The mixture A₂B₂ in a three-dimensional trap, with Gaussian forces

Two bosons A of mass 1 and two bosons B of mass 4 move in ℝ³, each with p²/2m + ½mx² (ħ = ω = 1). A pair at distance r has V = 0 for AA, V = 2 exp(−r²) for AB and V = −0.5 exp(−r²) for BB. E is the ground-state energy.

Bounds, including those on the pairs' levels, are rounded outwards (lower ones down, upper ones up); a tiny safety margin can shift even round values. The gap and percentages come from the printed numbers.

The total mass is 2 + 8 = 10. Post's identity makes H − 3/2 a sum of pair terms ½wp² + ½kr² + V, with k = mm′/10 and w = (m + m′)²/(10mm′). Bazley's projection certifies their levels.
pair | number | k | w | √(wk) | first order | level ≥
AA | 1 | 1/10 | 2/5 | 0.2000 | 0.3000 + 0 | 0.2999
AB | 4 | 2/5 | 5/8 | 0.5000 | 0.7500 + 0.5926 | 1.1670
BB | 1 | 8/5 | 2/5 | 0.8000 | 1.2000 − 0.2722 | 0.9198
So E ≥ 1.5 + 0.2999 + 4 × 1.1670 + 0.9198 = 7.3877.

The internal kinetic energy of A₂ and B₂ can be reshared, since any normalized mix of pᵢ − P/N, pⱼ − P′/N′ and two species' relative momentum is conjugate to r, with P and P′ their total momenta. A share s from N bosons of total mass M gives like pairs w = 4s/M, and n unlike pairs √w = Σ√(s(N − 1)²/Mn) + √((M + M′)²/10MM′n). A gives 0.34 (was 1/5) to AA and 0.66 (was 4/5) to AB; B gives 0.09 (was 1/5) to AB and 0.91 (was 4/5) to BB (0.25 s to optimize).
pair | w, rounded down | √(wk) | first order | level ≥
AA | 0.34 × 2 ≥ 0.68000 | 0.26077 | 0.3912 + 0 | 0.3911
AB | [√(0.66 × 1/8) + √(0.09 × 1/32) + √(5/32)]² ≥ 0.54102 | 0.4652 | 0.6978 + 0.6287 | 1.1305
BB | 0.91 × 1/2 ≥ 0.45500 | 0.8532 | 1.2798 − 0.2634 | 1.0087
Now E ≥ 1.5 + 0.3911 + 4 × 1.1305 + 1.0087 = 7.4218.

From above take exp(−½Σar²), with a = 0.11 for AA, 0.23 for AB and 1.8 for BB. A pair has ⟨r²⟩ = (3/2)R and ⟨exp(−r²)⟩ = (1 + R)^(−3/2), where R is its resistance in a network of conductances a. Modes within A have stiffness 2 × 0.11 + 2 × 0.23 = 0.68 and within B have stiffness 2 × 0.23 + 2 × 1.8 = 4.06. Energies are rounded up.
pair | R | (3/4)a(1/m + 1/m′) | (3/4)kR | ⟨V⟩ | all such pairs
AA | 2/0.68 ≈ 2.941 | 0.1650 | 0.2206 | 0 | 0.3856
AB | (1/2)/0.68 + (1/2)/4.06 + 1/0.9200 ≈ 1.9454 | 0.2157 | 0.5837 | 0.3957 | 4.7804
BB | 2/4.06 ≈ 0.4926 | 0.6750 | 0.5912 | −0.2741 | 0.9921
With the centre of mass, E ≤ 7.6581.

So 7.4218 ≤ E ≤ 7.6581. The gap 0.2363 is 13% of the trial state's Σ|⟨V⟩| = 1.86, and resharing closed 13% of Post's. Gaussians of the unrounded widths overshoot the reshared levels by totals of 0.0029 for AA, 0.2299 for AB and 0.0011 for BB, leaving 0.0024 for the trial state's extra kinetic energy and rounding. Repulsion wins, as E is above the free 6.

Changing only AB gives:
V for AB | A's share to AB | Post | reshared | upper
−2 exp(−r²) | 0.934 | 2.552 | 2.668 | 2.731
exp(−r²) | 0.7 | 6.712 | 6.733 | 6.790
4 exp(−r²) | 0.68 | 8.203 | 8.231 | 9.024